Intermediate Hamiltonians for a two-Yukawa nucleon–nucleon potential

In the continuum in three dimensions, H = −41.5∇² + V(r), in MeV and fm, with V(r) = (1400e^(−3r) − 750e^(−1.5r))/r. Bound the lowest level E with ℓ = 0, by splitting off a solvable Coulomb Hamiltonian H₀ and projecting the rest on N functions. Errors, in brackets, are relative to the binding energy.

Bounds are rounded outwards (lower ones down, upper ones up), and the Sturmians' κ and Z in the safe direction. Errors come from the printed numbers.

Write H = H₀ + W with W > 0. By Cauchy–Schwarz, W ≥ Σ|i⟩(B⁻¹)ᵢⱼ⟨j| for any N functions, where Bᵢⱼ = ⟨i|1/W|j⟩. Bazley takes H₀'s lowest eigenstates, so the levels are bounded below by those of an N×N matrix, but capped at the first level of H₀ that is left out. Ritz's upper bound uses ⟨i|W|j⟩ in place of B⁻¹. Integrals and eigenvalues are enclosed in interval arithmetic, and errors are measured from the middle of a validated node count's interval. The tables give that matrix's lowest eigenvalue, the cap, and the resulting bounds.

For ℓ = 0, −15.040 < E < −15.039. The base potential −107/r leaves W = (107 − 750e^(−1.5r) + 1400e^(−3r))/r. H₀'s levels begin −11449/166, −11449/664 and about −7.66332, and its first two reduced radial functions are r e^(−107r/83) and (1 − 107r/166)r e^(−107r/166). In the first, ⟨1/W⟩ ≈ 0.0480712, whose inverse 20.8025 replaces ⟨W⟩ ≈ 137.071. For N = 2, with normalized functions, B ≈ [[0.0480712, 0.00355913], [0.00355913, 0.0464418]] and B⁻¹ ≈ [[20.9212, −1.60332], [−1.60332, 21.6552]].
N | matrix's lowest | cap | lower | Ritz
1 | −48.17 | −11449/664 | −48.2 (220%) | 68.2 (553%)
2 | −48.10 | −7.66332 | −48.1 (220%) | −0.3 (98%)
3 | −48.08 | −4.31062 | −48.1 (220%) | −0.4 (97%)
4 | −48.07 | −2.75880 | −48.1 (220%) | −0.5 (97%)
6 | −48.06 | −1.40755 | −48.1 (220%) | −0.5 (97%)

The deeper base −350/r, tuned for N = 6, has the levels −61250/83, −30625/166 and −61250/747. In its lowest state, ⟨1/W⟩ ≈ 0.001034572, whose inverse 966.583 replaces ⟨W⟩ ≈ 2408.31. For N = 2, with normalized functions, B ≈ [[0.00103457, −0.000574475], [−0.000574475, 0.00488534]] and B⁻¹ ≈ [[1034.11, 121.602], [121.602, 218.993]].
N | matrix's lowest | cap | lower | Ritz
1 | 228.6 | −30625/166 | −185 (1130%) | 1671 (11200%)
2 | −13.28 | −61250/747 | −82.0 (445%) | −10.5 (30%)
3 | −15.445 | −30625/664 | −46.2 (207%) | −14.58 (3.1%)
4 | −15.455 | −2450/83 | −29.6 (97%) | −14.61 (2.9%)
6 | −15.455 | −1250/83 | −15.46 (2.8%) | −14.61 (2.9%)
The cap sets the lower bound on E at N = 1, 2, 3 and 4.

Bound Coulomb states are not complete, but the Sturmians Sₙ, which are r e^(−κr) times Laguerre polynomials orthonormal in the weight 1/r, are. With a base −Z/r, they make H₀ + 41.5κ² diagonal, with entries 83κ(n + 1) − Z for n = 0, 1, …. Projecting W on Sₙ/r then proves E ≥ −41.5κ² if that diagonal plus B⁻¹ is positive, and no omitted entry is negative. Any Z ≥ 101 keeps W positive, and Z is taken about as large as the omitted entries allow. The Ritz column uses its own κ, at which −41.5κ² is its result. For N = 1, κ = 0.819 and Z = 135 give the entries −67.023 and 0.954, and B⁻¹ ≈ 67.0859 lifts the first to 0.063. For N = 2, κ = 0.713 and Z = 176 give the entries −116.821, −57.642 and 1.537. Then B ≈ [[0.008518819, 0.0006609466], [0.0006609466, 0.006176132]], and the sum [[1.54899, −12.6675], [−12.6675, 105.627]] has determinant 3.1.
N | κ | Z | lower | Sturmian Ritz | time
1 | 0.819 | 135 | −27.9 (86%) | none found | 50 ms
2 | 0.713 | 176 | −21.1 (40%) | −6.1 (59%) | 0.1 s
3 | 0.658 | 218 | −18.0 (20%) | −6.1 (59%) | 0.2 s
4 | 0.63 | 261 | −16.5 (9.7%) | −6.8 (55%) | 0.4 s
6 | 0.6084 | 353 | −15.37 (2.2%) | −12.7 (16%) | 0.7 s
From below, six Sturmians beat the best result with six bound states.